Choosing moments to bound the energy of a 10-site piece of the triangular lattice in the Hubbard model

The sites, with one orbital each, lie on a triangular grid:

 1   2   3   4
   5   6   7   8   9
                10

The 16 nearest-neighbour bonds are 1–2–3–4, 5–6–7–8–9–10, 1–5, 2–5, 2–6, 3–6, 3–7, 4–7, 4–8 and 8–10. The Hamiltonian is H = −t Σ hᵢⱼ + Σ εᵢnᵢ + U Σ nᵢ↑nᵢ↓, where hᵢⱼ = Σσ (c†ᵢσ cⱼσ + h.c.) hops along a bond. Here t = 1 and U = 6, so energies are in units of t. The site energy εᵢ is 1 on site 8, and 0 elsewhere.

E₀ is the lowest energy of this finite lattice model with 12 electrons. Which of 10 families of constraints raise a lower bound on it most cheaply?

Bounds are rounded outwards (lower ones down, upper ones up). Unless stated otherwise, gaps and percentages come from the printed numbers.

The one-electron levels are −3.470, −2.229, −1.425, −0.102, 0.380, 1 (twice), 1.533, 1.874 and 2.439, so 12 free electrons leave an open shell, with two in the two orbitals at 1, at a total of −11.69. With the interaction, the best determinant found, with Sᶻ = 1, gives E₀ ≤ 6.458, and a Lanczos vector of spin 0 over 44,100 determinants gives E₀ ≤ 5.228. Their difference, 1.230, serves as the correlation energy.

A ground state makes the matrix ⟨A†B⟩ positive semidefinite for A, B in any list of operators, and has ⟨A†(Σnᵢ − 12)⟩ = 0, so the least ⟨H⟩ under these conditions is a lower bound. The first list has 1, cᵢσ, nᵢ, nᵢ↑nᵢ↓, cᵢ↑cᵢ↓, the spins Sᵢ and their adjoints. Averaging over spin rotations and the symmetry (9↔10) leaves 276 unknown moments, and the bound is 0.589. No state has the optimal moments found. They make site 8 empty, single and double with probabilities p₀ = 0.000, p₁ = 1.000 and p₂ = 0.000, for which Cauchy–Schwarz limits √(⟨h₄₈⟩² + ⟨h₇₈⟩² + ⟨h₈₉⟩² + ⟨h₈,₁₀⟩²) to √(8p₁)(√p₀ + √p₂) = 0.00, yet they have √(0.959² + 0.959² + 0.840² + 0.840²) = 1.80.

At site 4 the equations of motion are
  [c₄↑, H] = −c₃↑ − c₇↑ − c₈↑ + 6n₄↓c₄↑,
  [n₄↓c₄↑, H] = 6n₄↓c₄↑ − (n₄↓c₃↑ − S⁻₄c₃↓ + c†₃↓c₄↑c₄↓) − (n₄↓c₇↑ − S⁻₄c₇↓ + c†₇↓c₄↑c₄↓) − (n₄↓c₈↑ − S⁻₄c₈↓ + c†₈↓c₄↑c₄↓).
They suggest some of these 10 candidates, each taken together with adjoints, spin-rotated images and i ↔ j:
- Hubbard operators: nᵢ↓cᵢ↑ on the 10 sites
- hops: Σσ c†ᵢσ cⱼσ on the 16 bonds
- triplet pairs: cᵢ↑cⱼ↑ on the 16 bonds
- spin-dressed electrons: Sᶻᵢcⱼ↑ + S⁻ᵢcⱼ↓ on the 16 bonds
- charge-dressed electrons: nᵢcⱼ↑ on the 16 bonds
- pair-dressed holes: c†ⱼ↓cᵢ↑cᵢ↓ on the 16 bonds
- spin-3/2 operators: S⁺ᵢcⱼ↓ on the 16 bonds
- spin-dressed Hubbard operators: Sᶻᵢ(nⱼ↓ − ½)cⱼ↑ + S⁻ᵢ(nⱼ↑ − ½)cⱼ↓ on the 16 bonds
- distant spin dressings: Sᶻᵢcₖ↑ + S⁻ᵢcₖ↓ on the 13 pairs i, k two bonds apart
- two-site density matrices: ρ ⪰ 0 on the 16 bonds

Each round tries every candidate left. The table gives the share of the remaining gap that it closes, and in brackets the moments that it adds. Of those that close at least 2% and a third of the round's largest share, the best per added moment is kept. A row ends when its family is kept, and too large means over 3500 moments. Nothing tried in round 6 reaches 2%, so we stop there. Figures for sets whose bounds aren't printed use unrounded values.

candidate | round 1 | round 2 | round 3 | round 4 | round 5 | round 6
Hubbard operators | 58% (110)
hops | 10% (442) | 0% (413) | 0% (413) | 2% (373) | 5% (373)
triplet pairs | 0% (93) | 0% (93) | 0.2% (93) | 0% (93) | 0% (93) | 0.2% (57)
spin-dressed electrons | 0% (612) | 70% (735) | 56% (735)
charge-dressed electrons | 13% (589) | 34% (712) | 13% (712) | 17% (1196) | too large | too large
pair-dressed holes | 21% (562) | 6% (739) | 5% (739) | 14% (1223) | too large | too large
spin-3/2 operators | 0% (495) | 0% (465) | 1% (465) | 1% (234) | <0.1% (234) | 0.2% (234)
spin-dressed Hubbard operators | 0% (676) | 34% (735) | 14% (735) | 37% (1179)
distant spin dressings | 0% (404) | 9% (529) | 6% (529) | 16% (950) | too large | too large
two-site density matrices | 22% (44) | 32% (0)

round | added | moments | largest block | seconds for the kept set | E₀ ≥ | gap/correlation energy
1 | Hubbard operators | 386 | 18 | 0.2 | 3.258 | 160%
2 | two-site density matrices | 386 | 18 | 0.2 | 3.886 | 109%
3 | spin-dressed electrons | 1121 | 47 | 1.1 | 4.641 | 48%
4 | spin-dressed Hubbard operators | 2300 | 76 | 5.3 | 4.860 | 30%
5 | hops | 2673 | 76 | 8.8 | 4.878 | 28%

The spin-dressed electrons work together with the Hubbard operators: they raise the bound by under 0.001 in round 1, but by 1.371 in round 2. Once the Hubbard operators are in, the gain from pair-dressed holes falls from 0.953 to 0.118. Leaving one family out of the final set multiplies its gap by 4.3 (Hubbard operators), 1.05 (two-site density matrices), 3.3 (spin-dressed electrons), 1.65 (spin-dressed Hubbard operators) and 1.05 (hops).

Here are some uncertified moments of the optima found, beside the symmetry-averaged trial state's. Some spin correlations are left out.

moment | round 1 | round 2 | round 5 | trial state
⟨n₁⟩ | 1.212 | 1.200 | 1.209 | 1.226
⟨n₂⟩ | 1.183 | 1.224 | 1.193 | 1.180
⟨n₃⟩ | 1.198 | 1.229 | 1.200 | 1.191
⟨n₄⟩ | 1.193 | 1.215 | 1.211 | 1.218
⟨n₅⟩ | 1.203 | 1.208 | 1.221 | 1.229
⟨n₁↑n₁↓⟩ | 0.224 | 0.218 | 0.227 | 0.243
⟨n₂↑n₂↓⟩ | 0.194 | 0.244 | 0.237 | 0.234
⟨n₃↑n₃↓⟩ | 0.214 | 0.249 | 0.236 | 0.228
⟨n₄↑n₄↓⟩ | 0.210 | 0.234 | 0.234 | 0.239
⟨n₅↑n₅↓⟩ | 0.212 | 0.227 | 0.246 | 0.252
⟨h₁₂⟩ | 0.764 | 0.771 | 0.769 | 0.814
⟨h₁₅⟩ | 0.849 | 0.787 | 0.647 | 0.565
⟨h₂₃⟩ | 0.682 | 0.827 | 0.853 | 0.883
⟨h₂₅⟩ | 0.519 | 0.430 | 0.459 | 0.476
⟨h₂₆⟩ | 0.486 | 0.457 | 0.421 | 0.400
⟨S₁·S₂⟩ | – | – | −0.160 | −0.184
⟨S₁·S₅⟩ | – | – | −0.066 | 0.020
⟨S₂·S₃⟩ | – | – | −0.256 | −0.275
⟨S₂·S₅⟩ | – | – | 0.038 | 0.031

The mean occupations per one-electron orbital, each rounded on its own, are:

level | round 1 | round 2 | round 5 | trial state
−3.470 | 1.999 | 1.982 | 1.921 | 1.902
−2.229 | 1.994 | 1.971 | 1.888 | 1.870
−1.425 | 1.996 | 1.908 | 1.845 | 1.837
−0.102 | 1.620 | 1.690 | 1.726 | 1.689
0.380 | 1.373 | 1.571 | 1.611 | 1.583
1.000 | 0.781 | 0.785 | 0.961 | 0.999
1.533 | 0.671 | 0.630 | 0.487 | 0.422
1.874 | 0.360 | 0.334 | 0.311 | 0.392
2.439 | 0.425 | 0.346 | 0.289 | 0.308

With the multipliers checked in interval arithmetic, the families kept give 4.878 ≤ E₀ ≤ 5.228. For other values of U, here is the bracket with the first list and Hubbard operators, and the share of it that one more family closes.

U | −8 | −2 | 1 | 2 | 4 | 8 | 16
E₀ ≤ | −51.662 | −20.199 | −8.296 | −5.182 | 0.337 | 9.777 | 26.715
E₀ ≥ | −52.839 | −20.812 | −8.626 | −5.920 | −1.125 | 7.472 | 23.834
hops | 1% | 1% | 0.5% | 0% | 0% | 0% | 0%
triplet pairs | 0% | 0% | 0% | 0% | 0% | 0% | 0%
spin-dressed electrons | 21% | 38% | 67% | 68% | 69% | 70% | 70%
charge-dressed electrons | 57% | 43% | 40% | 33% | 31% | 38% | 45%
pair-dressed holes | 29% | 24% | 18% | 11% | 8% | 5% | 2%
spin-3/2 operators | 0% | 0% | 0% | 0% | 0% | 0% | 0%
spin-dressed Hubbard operators | 14% | 10% | 30% | 27% | 29% | 38% | 50%
distant spin dressings | 2% | 4% | 14% | 9% | 8% | 9% | 6%
two-site density matrices | 12% | 15% | 24% | 23% | 28% | 36% | 45%